First stop band for sound in a laminate of three layers

Longitudinal waves cross an infinite laminate of period 1, obeying −(p u′)′ = λ w u with λ = (2πν)². Its layers have thicknesses d = 0.2, 0.1 and 0.7, moduli p = 10, 4 and 50, and densities w = 1.5, 12 and 5. Bound the frequencies ν₁ and ν₂ at the edges of the first gap.

Bounds are rounded outwards (lower ones down, upper ones up). Percentages come from the printed numbers, and those after “at least” are rounded down.

The edges are the two lowest antiperiodic eigenvalues λⱼ = 1/xⱼ, and by Hadamard's theorem the period's transfer matrix has (2 + tr T)/4 = Π(1 − λxⱼ). A layer with r = d/p, m = wd and φ² = λrm multiplies (u, pu′) by [[cos φ, r sin φ/φ], [−λm sin φ/φ, cos φ]]. The running product T is a power series with exact rational coefficients, shown here cut short and rounded:

through layer | r | m | T₁₁ | T₁₂ | T₂₁ | T₂₂
1 | 0.02 | 0.3 | 1 − 0.003λ + 0.0000015λ² | 0.02 − 0.00002λ | −0.3λ + 0.0003λ² | 1 − 0.003λ + 0.0000015λ²
2 | 0.025 | 1.2 | 1 − 0.0255λ + 0.000129λ² | 0.045 − 0.00052λ | −1.5λ + 0.0144λ² | 1 − 0.042λ + 0.000228λ²
3 | 0.014 | 3.5 | 1 − 0.071λ + 0.0012269λ² | 0.059 − 0.0023248λ | −5λ + 0.16898λ² | 1 − 0.224λ + 0.0044633λ²

The full, unrounded product has
(2 + tr T)/4 ≈ 1 − 0.07375 λ + 0.00142255 λ² − 1.07693×10⁻⁵ λ³ + 4.32227×10⁻⁸ λ⁴ − 1.07424×10⁻¹⁰ λ⁵ + …

The xⱼ are the Green's operator's eigenvalues, all positive, and Newton's identities give its traces sₙ = Σ xⱼⁿ:
s₁ = Σr Σm/4 = 0.059×5/4 = 0.07375
s₂ ≈ 0.07375 s₁ − 0.00142255 × 2 ≈ 0.00259396
s₃ ≈ 0.07375 s₂ − 0.00142255 s₁ + 1.07693×10⁻⁵ × 3 ≈ 0.000118699
s₄ ≈ 0.07375 s₃ − 0.00142255 s₂ + 1.07693×10⁻⁵ s₁ − 4.32227×10⁻⁸ × 4 ≈ 5.68536×10⁻⁶
s₅ ≈ 0.07375 s₄ − 0.00142255 s₃ + 1.07693×10⁻⁵ s₂ − 4.32227×10⁻⁸ s₁ + 1.07424×10⁻¹⁰ × 5 ≈ 2.75725×10⁻⁷

Since x₁ ≤ s₁, ν₁ ≥ 0.586 (Lyapunov, Krein). The ratio sₙ/sₙ₋₁ bounds x₁ from below, being a weighted mean of the xⱼ. Likewise the roots of (s₃ − xs₂)(s₅ − xs₄) = (s₄ − xs₃)² are Ritz values, and bound x₁ and x₂ from below. From these s₂ to s₅, x² − 0.061344x + 0.00061531 ≈ 0, so x₁ ≥ 0.048712 and x₂ ≥ 0.0126. Each leaves less of s₅ for the other: x₁⁵ + x₂⁵ ≤ s₅, with x₂ ≤ x₁, gives x₁ ≤ 0.048753 and x₂ ≤ 0.0171. The exact traces confirm all four. Without rounding, in terms of ν = 1/(2π√x), and ending at other traces, against a true gap of about 0.6163 (uncertified, from the roots of 2 + tr T):

last trace | ν₁ | ν₂ | share of the gap proved
1 | ≥ 0.586 | ≥ 0.828 | none
2 | [0.705, 0.849] | ≥ 0.838 | none
3 | [0.717, 0.745] | ≥ 0.944 | 32.3%
4 | [0.7202, 0.7245] | [1.05, 1.94] | 52.8%
5 | [0.72081, 0.72111] | [1.21, 1.42] | 79.3%
6 | [0.720873, 0.720892] | [1.302, 1.353] | 94.3%
7 | [0.7208776, 0.7208788] | [1.328, 1.341] | 98.5%
8 | [0.7208778, 0.7208780] | [1.3352, 1.3379] | 99.7%
9 | [0.7208778, 0.7208780] | [1.33674, 1.33736] | 99.9%

Nine traces take 10 ms and forbid 0.7208780 < ν < 1.33674, a band 60% as wide as its central frequency. By their upper bounds, the two edges supply at least 66% and 19% of s₁, and 97% and 2.3% of s₃. The travel time is Σ√(rm) ≈ 0.0775 + 0.173 + 0.221, so Bragg's condition gives ν ≈ 1.06, inside the gap.